Two strictly correlated electrons in a triple dot

In the continuous plane, the density ρ is a sum of normalized Gaussians ∝ exp(−a|r − R|²) with centres R on the z axis: weight 1 with a = 1 at z = 0, weight 0.25 with a = 1 at z = 4 and weight 0.75 with a = 4 at z = 7. At distance d the two electrons repel with 1/d. V is the least mean repulsion of any plan, a joint distribution of their positions with density ρ.

Bounds on V are rounded outwards (lower ones down, upper ones up). Percentages come from the printed numbers.

Let s be the distance from the z axis. Each electron has ⟨z⟩ = 3.125, a variance of 10.97 in z, and ⟨s²⟩ = 0.3594. The mean d² is at most 4(10.97 + 0.3594), which would need a fixed centre of mass. As 1/d is falling and convex in d², V ≥ 0.1485, which misses by 7.0% of V (in percentages, the best upper bound below stands for V). Independent electrons would repel by 0.804 (uncertified).

Putting them on opposite sides of the axis keeps ρ and maximizes d² = (z − z′)² + (s + s′)², which leaves a transport problem in the half-plane of (z, s). On a mesh, a plan that pairs cells gives an upper bound. A bilinear Kantorovich potential with u(r) + u(r′) ≤ 1/d everywhere gives V ≥ ∫ρu. Both allow for the curvature of 1/d, at most 2/d³, inside the cells, and for the density beyond the mesh.
cells | V ≥ | V ≤ | gap/V | time
18×6 | 0.1548 | 0.1606 | 3.6% | 0.1 s
30×10 | 0.15855 | 0.15987 | 0.83% | 0.3 s
48×16 | 0.15927 | 0.15970 | 0.27% | 2 s
72×24 | 0.159446 | 0.159635 | 0.12% | 24 s
108×36 | 0.159506 | 0.159610 | 0.065% | 330 s

Moving the dots, with their shapes fixed (72×24 cells):
centres | V ≥ | V ≤
0, 1, 1.75 | 0.4743 | 0.4758
0, 2, 3.5 | 0.2933 | 0.2939
0, 6, 10.5 | 0.1086 | 0.1088

The rest is uncertified, from the finest mesh. For an electron at a given z, the table has the density per unit length, the mean number to its left, its partner's mean position and distance, u on and off the axis, and half the Hartree potential on the axis, which an independent partner would give. Only the potentials' slopes are comparable.
z | per length | number to the left | partner's z | distance | u, s = 0 | u, s = 0.5 | ½v_H
−1 | 0.21 | 0.08 | 3.8 | 5.0 | 0.094 | 0.093 | 0.64
0 | 0.56 | 0.50 | 6.7 | 6.8 | 0.120 | 0.119 | 0.97
1 | 0.21 | 0.92 | 7.4 | 6.5 | 0.142 | 0.141 | 0.68
2 | 0.01 | 1.00 | 7.1 | 5.9 | 0.167 | 0.166 | 0.42
3 | 0.05 | 1.02 | −1.3 | 4.7 | 0.148 | 0.144 | 0.41
4 | 0.14 | 1.12 | −0.8 | 5.0 | 0.106 | 0.103 | 0.47
5 | 0.05 | 1.23 | −0.5 | 5.7 | 0.070 | 0.069 | 0.43
6 | 0.02 | 1.25 | −0.5 | 6.6 | 0.044 | 0.043 | 0.56
7 | 0.85 | 1.62 | 0.2 | 6.9 | 0.023 | 0.022 | 1.44

The plan has a correlation coefficient of −0.82 along the axis and −0.90 across it. Its mean d² is 41.24, against the limit of 45.3, and d has mean 6.376 and spread 0.77. With 0.998 electrons below z = 2, both lie on one side of it with probability 0.003; the least possible is 0.002, and independence gives 0.50.